The order of the levels of a harmonic trap with a soft Coulomb centre

In the continuum in three dimensions, H = −½∇² + V(r) (ħ = 1, unit mass), with V(r) = r²/2 + 2/√(1 + r²). A level's label starts with its number of radial nodes plus one. In what order do the lowest levels come, and how short a proof does each step have?

Bounds are rounded outwards (lower ones down, upper ones up), and each staircase's heights away from the curve that it bounds, sometimes with an extra margin. Gaps between levels come from the printed numbers.

At a fixed energy ε, the reduced radial function obeys w″ = Qw, with Q = ℓ(ℓ + 1)/r² + 2(V − ε). By Sturm's theorem its zeros count the sector's levels below ε, and raising Q can only remove zeros. So a staircase above Q can prove that one level is below ε, and a staircase below Q that the next is above. The table lists consecutive levels from a validated integration, with the running number of states, not counting spin. It then gives the uncertified kinetic energy, the gap to the next level, between the middles of their intervals and relative to the lower one's kinetic energy, a separating ε, and the fewest steps found for the two staircases, with at most 60 each and round radii.

level | E between | states | ⟨T⟩ | gap | ε | steps
1s | 2.8219 and 2.8220 | 1 | 0.603 | 132% | 3.1 | 5 + 2
1p | 3.618 and 3.619 | 4 | 1.08 | 80% | 4.1 | 8 + 4
1d | 4.483 and 4.484 | 9 | 1.58 | 7.5% | 4.54 | 50 + 29
2s | 4.602 and 4.603 | 10 | 1.60 | 49% | 5 | 6 + 4
1f | 5.386 and 5.387 | 17 | 2.09 | 5.0% | – | none found
2p | 5.491 and 5.492 | 20 | 2.10 | 39% | 5.9 | 14 + 4
1g | 6.3128 and 6.3129 | 29 | 2.59 | 3.4% | – | none found
2d | 6.4010 and 6.4011 | 34 | 2.59 | 2.9% | – | none found
3s | 6.4754 and 6.4755 | 35 | 2.61 | – | – | –

Three of these pairs of staircases are written out below. On a step of height ±k², let a be k times its length. Then y = w′/w becomes k(y + k tanh a)/(k + y tanh a) for +k², and k(y − k tan a)/(k + y tan a) for −k². w starts at zero, and the last step adds a zero if it's entered with y < −k. A wall is an infinitely high step, which starts w at zero or ends the count. Each row gives the radius where a step ends, its height (proved in interval arithmetic), a, the new y and the zeros so far. The proof itself uses unrounded a and y.

For 1p < 4.1, Q = 2/r² − 8.2 + r² + 4/√(1 + r²), and a staircase above Q must give at least one zero:
r | height | a | y | zeros
0.38 | wall | – | ∞ | 0
0.7 | 9.54 | 0.9884 | 4.082 | 0
1 | −0.35 | 0.1775 | 1.777 | 0
1.8 | −2.37 | 1.232 | −0.6055 | 0
2.15 | −1.45 | 0.4215 | −1.479 | 0
2.55 | 0.08 | 0.1131 | −3.520 | 0
3.5 | 5.32 | 2.191 | 2.601 | 1
∞ | wall | – | – | 1

For 1d > 4.1, Q = 6/r² − 8.2 + r² + 4/√(1 + r²), and a staircase below Q must give no zeros:
r | height | a | y | zeros
0.95 | 2.25 | 1.425 | 1.684 | 0
2.35 | −1.21 | 1.540 | −0.6711 | 0
2.85 | −0.03 | 0.08660 | −1.034 | 0
∞ | 1.98 | – | k ≈ 1.407 | 0

For 2s < 5, Q = −10 + r² + 4/√(1 + r²), and a staircase above Q must give at least two zeros:
r | height | a | y | zeros
1.2 | −5.99 | 2.937 | −11.79 | 0
2.05 | −4.04 | 1.708 | 0.06264 | 1
2.4 | −2.7 | 0.5751 | −0.9783 | 1
2.8 | −0.81 | 0.3600 | −2.229 | 1
3.5 | 3.35 | 1.281 | 15.20 | 2
∞ | wall | – | – | 2

For 1f > 5, Q = 12/r² − 10 + r² + 4/√(1 + r²), and a staircase below Q must give no zeros:
r | height | a | y | zeros
1.2 | 2.33 | 1.832 | 1.607 | 0
2.6 | −1.22 | 1.546 | −0.7202 | 0
3.1 | −0.03 | 0.08660 | −1.151 | 0
∞ | 2.08 | – | k ≈ 1.442 | 0

For 2p < 5.9, Q = 2/r² − 11.8 + r² + 4/√(1 + r²), and a staircase above Q must give at least two zeros:
r | height | a | y | zeros
0.24 | wall | – | ∞ | 0
0.44 | 26.87 | 1.037 | 6.675 | 0
0.62 | 2.39 | 0.2783 | 3.267 | 0
0.81 | −2.81 | 0.3185 | 1.652 | 0
1.05 | −4.98 | 0.5356 | 0.2280 | 0
1.7 | −6.12 | 1.608 | −45.19 | 0
2.3 | −4.53 | 1.277 | 0.7549 | 1
2.55 | −3.52 | 0.4690 | −0.1627 | 1
2.75 | −2.6 | 0.3225 | −0.7260 | 1
2.95 | −1.58 | 0.2514 | −1.232 | 1
3.2 | −0.17 | 0.1031 | −1.844 | 1
3.5 | 1.72 | 0.3934 | −2.856 | 1
4.2 | 6.89 | 1.837 | 10.53 | 2
∞ | wall | – | – | 2

For 1g > 5.9, Q = 20/r² − 11.8 + r² + 4/√(1 + r²), and a staircase below Q must give no zeros:
r | height | a | y | zeros
1.4 | 2.68 | 2.292 | 1.671 | 0
2.85 | −1.18 | 1.575 | −0.7129 | 0
3.4 | 0.1 | 0.1739 | −1.076 | 0
∞ | 2.61 | – | k ≈ 1.616 | 0